Error bounds on the dipole moment μ_z of calicene

Calicene, C₈H₆, has the SMILES C1=CC(=C2C=C2)C=C1, whose order numbers its heavy atoms. It is held planar, with these (y, z) in Å and their images under y → −y: C1 (0.73, −2.14), C2 (1.17, −0.85), C3 (0, 0.02), C4 (0, 1.37), C5 (−0.66, 2.64). Hydrogens lie on the outer bisectors, with C–H = 1.09 Å. Ĥ is the Coulomb Hamiltonian of 8 π electrons (46 more are frozen) in 8 orbitals: π₁² π₂² π₃² π₄² of Hartree–Fock (RHF) in cc-pVDZ, and the 4 virtual π combinations closest to the STO-3G space. Its rounded integrals define a finite-basis problem, not the continuum one. Energies are in mEh, with totals counted from E(RHF) = −306.316 Eh. The Fock levels are π₁ −542 (30% on C4), π₂ −457 (18% each on C1 and C8), π₃ −280 (34% on C3), π₄ −274 (34% each on C2 and C7), π₅ 197 (37% on C4), π₆ 234 (50% each on C5 and C6), π₇ 398 (34% each on C1 and C8) and π₈ 438 (39% on C3). Percentages are uncertified weights of orbitals on atoms and, below, of vectors in excitations i → a of the RHF determinant (only the largest are listed).

ψ is the lowest of 900 ¹A₁ states (in C₂v), and A is the dipole moment μ_z, Σqz over all charges q, about the centre of nuclear charge (in D). Operators are projected on these states. Atomic orbitals are the valence STO-3G functions, projected on the active orbitals and Löwdin-orthogonalized. Enclose ⟨A⟩ in ψ from the means E, a and standard deviations σ, Δ of Ĥ, A in trial states φ: the normalized Møller–Plesset wavefunctions through a given order. A sharp floor under the second level may be used. Bounds are rounded outwards. Widths are taken from the printed bounds; other table entries, intermediate steps and diagnostics use unrounded values.

As an exception, ratios quoted in the text come from the printed numbers. Bounds on sin θ and the margin after ± are rounded up, and the worst-case cos θ down.

The one-electron matrix of A has the rounded eigenvalues −12.4 (×2), −6.2, 0.1, 4.4 (×2), 10.5 (×2), and the frozen electrons add 0.2. Filling the unrounded ones from either end with 4 pairs gives A₋ = −62 ≤ A ≤ A₊ = 61. Shell by shell, RHF gives 0.200 (frozen electrons) − 2×7.564 (π₁) + 2×2.700 (π₂) + 2×0.861 (π₃) + 2×6.380 (π₄) ≈ 5.0. The determinant's Δ² = 2×5.54² (π₃ → π₅) + 2×2.84² (π₄ → π₇) + 2×0.976² (π₂ → π₈) + 2×0.804² (π₁ → π₅) + … ≈ 9.02², and its σ² = 259² is 9.7% π₂ π₄ → π₅ π₇, 8.2% π₁² → π₆² and 7.9% π₄² → π₇². The second ¹A₁ level (38% π₄ → π₆), rounded down, is β = 187. A verified Cholesky factorization of Ĥ − β plus a rank-one term proves that only ψ lies below it (this step needs the whole matrix, and is not timed below).

Write ψ = φ cos θ + χ sin θ, with χ ⊥ φ. Any admixture of levels above β adds to the spread of φ's energy, so (Temple, Eckart) tan θ ≤ σ/(β − E), which for order 1 is 112.9/(187 + 66.1): at worst, sin θ = 0.4074 and cos θ = 0.9132. If B ⪰ 0 has mean b in φ, Cauchy–Schwarz gives ⟨B⟩ ≥ ⟨ψ|B|φ⟩²/b ≥ (b cos θ − Δ sin θ)²/b for a positive bracket (Weinhold). Here a = 4.9 and Δ = 8.293. For B = A + 62 the bracket is 66.9×0.9132 − 8.293×0.4074 = 57.7, so ⟨A⟩ ≥ −62 + 57.7²/66.9 ≈ −13. For B = 61 − A the bracket is 56.1×0.9132 − 8.293×0.4074 = 47.9, so ⟨A⟩ ≤ 61 − 47.9²/56.1 ≈ 21. Without Δ, the bound a ± (A₊ − A₋) sin θ = 4.9 ± 50.2 is 3.0 times as wide.

The same steps for each trial state, with the milliseconds taken to find it, give:
φ | dimension | ms | E | σ | a | Δ | sin θ ≤ | lower | upper
RHF | 1 | <0.1 | 0.0 | 259 | 5.0 | 9.02 | 0.811 | −47 | 50
order 1 | 81 | 0.5 | −66.1 | 113 | 4.9 | 8.29 | 0.408 | −13 | 21
order 2 | 611 | 1 | −78.8 | 62.3 | 4.5 | 8.07 | 0.229 | −3 | 11
order 3 | 891 | 1 | −82.5 | 37.2 | 4.2 | 7.94 | 0.137 | 0.8 | 7.4
order 4 | 900 | 2 | −83.7 | 22.7 | 4.0 | 7.86 | 0.0836 | 2.1 | 5.7
order 6 | 900 | 3 | −84.3 | 8.19 | 3.7 | 7.78 | 0.0302 | 3.2 | 4.3
order 8 | 900 | 3 | −84.4 | 2.69 | 3.67 | 7.75 | 0.00990 | 3.51 | 3.84

The RHF value, 4.956, is first excluded by order 6, and order 8 proves that correlation in this space lowers ⟨A⟩ by 1.11 to 1.45 D. ⟨A⟩ is positive, as order 3 is the first to prove. The width at order 8 is 25% of 1.30, the distance from RHF's 4.96 to the uncertified true 3.66.

Diagonalization (uncertified) gives E₀ = −84.39 and ⟨A⟩ = 3.661, and locates the slack. For some of the trial states, the table compares the bound on sin θ that an exact E₀ would allow with the true value, and then shows what the error χ is made of and how much it changes ⟨A⟩:
φ | E − E₀ | Eckart's √((E − E₀)/(β − E₀)) | true sin θ | χ | unsigned cosine of χ and (A − a)φ | linear term, sin 2θ ⟨χ, Aφ⟩ | ⟨A⟩ − a
order 1 | 18 | 0.26 | 0.18 | 64% doubles | 0.40 | −1.2 | −1.2
order 2 | 5.6 | 0.15 | 0.10 | 46% doubles | 0.51 | −0.84 | −0.85
order 3 | 1.9 | 0.084 | 0.060 | 37% doubles | 0.55 | −0.52 | −0.52
order 4 | 0.65 | 0.050 | 0.035 | 32% doubles | 0.55 | −0.30 | −0.30
order 6 | 0.072 | 0.017 | 0.010 | 28% quadruples | 0.48 | −0.077 | −0.077

At order 2, the bound on sin θ is 2.3 times the truth: it allows for an error only 271 above E₀, while the root-mean-square excitation is 605.

With order 8's sin θ ≤ 0.00990, other observables are bounded too:
observable | range | RHF | a | Δ | lower | upper
C4–C6 spin correlation, the scalar product of the π spins on the two atoms, averaged over its C₂v images | [−0.5, 0.25] | −0.0552 | −0.0445 | 0.121 | −0.0470 | −0.0420
π population of C4, the number of electrons in its atomic orbital | [0, 2] | 0.853 | 0.896 | 0.617 | 0.883 | 0.909

Varying C3–C4 (moving its two sides rigidly), with new orbitals, order 8 gives:
C3–C4 | β − E | σ | sin θ ≤ | range | a | Δ | lower | upper
1.20 Å | 293 | 2.21 | 0.00756 | [−60, 59] | 2.83 | 7.35 | 2.71 | 2.95
1.35 Å | 271 | 2.69 | 0.00990 | [−62, 61] | 3.67 | 7.75 | 3.51 | 3.84
1.50 Å | 243 | 3.27 | 0.0135 | [−65, 62] | 4.61 | 8.18 | 4.38 | 4.85
1.60 Å | 221 | 3.60 | 0.0163 | [−67, 63] | 5.38 | 8.44 | 5.08 | 5.67

So ⟨A⟩ rises at each step from 1.20 Å to 1.60 Å.